One electron in S₂O₂⁴⁷⁺, with neighbouring nuclei 0.5 bohr apart

Nuclei of charges 16, 8, 16 and 8 are fixed in order round a rhombus of side 0.5 bohr, starting at a 120° corner. In atomic units and in the continuum, an electron has h = −∇²/2 − Σ Zₖ/rₖ. Bound its lowest level E.

Final and intermediate bounds are rounded outwards (lower ones down, upper ones up), with their coefficients rounded in the safe direction and distances between nuclei down. Gaps come from the printed bounds.

1. The united atom. With kinetic shares 1/3, 1/6, 1/3, 1/6, h is an average of atoms of charge 48, so E ≥ −48²/2 = −1152.

2. A ball around each nucleus. For any vector field F, −∇² ≥ div F − F². Take F outward, of size Z(1 − x²) with x = r/a, in disjoint balls of radius a, and zero outside. In a ball that leaves the potential −W, with W ≤ Z²(1 − x²)²/2 + 2Zx/a + Σ Zₖ/(dₖ − ax), summed over the other nuclei at distances dₖ. That sum is convex, so it lies below its chord. The resulting quartic is convex for x ≥ 0.6, and below that x² − x⁴/2 ≥ 0.82x². Outside the balls the attraction is harmonic, so it peaks on a surface, where it's below W. Hence E ≥ −max W.
Nuclei 1 and 3, a = 0.25: the chord runs from 32/0.5 = 64 to 32/0.25 = 128, so
W ≤ 192 + 192x − 256x² + 128x⁴ ≤ max(192 + 192²/(4·209.92), 256) = 256.
Nuclei 2 and 4, a = 0.25: the chord runs from 32/0.5 + 8/0.866 ≤ 73.24 to 32/0.25 + 8/0.616 ≤ 141.0, so
W ≤ 105.24 + 131.8x − 64x² + 32x⁴ ≤ max(105.24 + 0.6·131.8 − 0.36·52.48, 205.04) ≤ 205.1.
So E ≥ −256.

3. A trial state. Put e^(−s) at nucleus 1, with s = 16r. Its kinetic energy is (1/2)·16², and its potential is 16·v(s), with v = 1/s − (1/s + 1)e^(−2s).
Charge 16 at the centre: v = 1.
Charge 32 at distance 0.5: s = 8 and v ≥ 0.12499.
So E ≤ (1/2)·16² − 16·(16 + 32·0.12499) ≤ −191.9.

Result: −256 ≤ E ≤ −191.9. Relative to the trial state's total binding, 191.9, the gaps are 500% (united atom) and 33.4% (balls). The nuclei repel by 768/0.5 + 64/(0.5√3) ≥ 1609.9, so the total is at least 1353.9, above the −128 of separated nuclei.

Second case. Nuclei of charges 16, 8, 16 and 8 are fixed in order round a rhombus of side 1.65 bohr, starting at a 120° corner.

1. The united atom. As in the last case.

2. A ball around each nucleus.
Nuclei 1 and 3, a = 0.825: the chord runs from 32/1.65 ≤ 19.40 to 32/0.825 ≤ 38.79, so
W ≤ 147.4 + 58.18x − 256x² + 128x⁴ ≤ max(147.4 + 58.18²/(4·209.92), 77.58) ≤ 151.5.
Nuclei 2 and 4, a = 0.825: the chord runs from 32/1.65 + 8/2.857 ≤ 22.20 to 32/0.825 + 8/2.032 ≤ 42.73, so
W ≤ 54.2 + 39.93x − 64x² + 32x⁴ ≤ max(54.2 + 39.93²/(4·52.48), 62.13) ≤ 62.2.
So E ≥ −151.5.

3. A trial state. Put e^(−s) at nucleus 1, with s = 16r. Its kinetic energy is (1/2)·16², and its potential is 16·v(s), with v = 1/s − (1/s + 1)e^(−2s).
Charge 16 at the centre: v = 1.
Charge 32 at distance 1.65: s = 26.4 and v ≥ 0.037878.
So E ≤ (1/2)·16² − 16·(16 + 32·0.037878) ≤ −147.3.

Result: −151.5 ≤ E ≤ −147.3. Relative to the trial state's total binding, 147.3, the gaps are 682% (united atom) and 2.9% (balls). The nuclei repel by 768/1.65 + 64/(1.65√3) ≥ 487.8, so the total is at least 336.3, above the −128 of separated nuclei.

Third case. Nuclei of charges 16, 8, 16 and 8 are fixed in order round a rhombus of side 3 bohr, starting at a 120° corner.

1. The united atom. As in the last case.

2. A ball around each nucleus.
Nuclei 1 and 3, a = 1.5: the chord runs from 32/3 ≤ 10.67 to 32/1.5 ≤ 21.34, so
W ≤ 138.67 + 32.01x − 256x² + 128x⁴ ≤ max(138.67 + 32.01²/(4·209.92), 42.68) ≤ 139.9.
Nuclei 2 and 4, a = 1.5: the chord runs from 32/3 + 8/5.196 ≤ 12.21 to 32/1.5 + 8/3.696 ≤ 23.50, so
W ≤ 44.21 + 21.96x − 64x² + 32x⁴ ≤ max(44.21 + 21.96²/(4·52.48), 34.17) ≤ 46.6.
So E ≥ −139.9.

3. A trial state. Put e^(−s) at nucleus 1, with s = 16r. Its kinetic energy is (1/2)·16², and its potential is 16·v(s), with v = 1/s − (1/s + 1)e^(−2s).
Charge 16 at the centre: v = 1.
Charge 32 at distance 3: s = 48 and v ≥ 0.020833.
So E ≤ (1/2)·16² − 16·(16 + 32·0.020833) ≤ −138.6.

Result: −139.9 ≤ E ≤ −138.6. Relative to the trial state's total binding, 138.6, the gaps are 731% (united atom) and 0.94% (balls). A Gaussian basis gives −138.7 (uncertified), 1.2 above the lower bound and 0.1 below the upper. The nuclei repel by 768/3 + 64/(3√3) ≥ 268.3, so the total is at least 128.4, above the −128 of separated nuclei.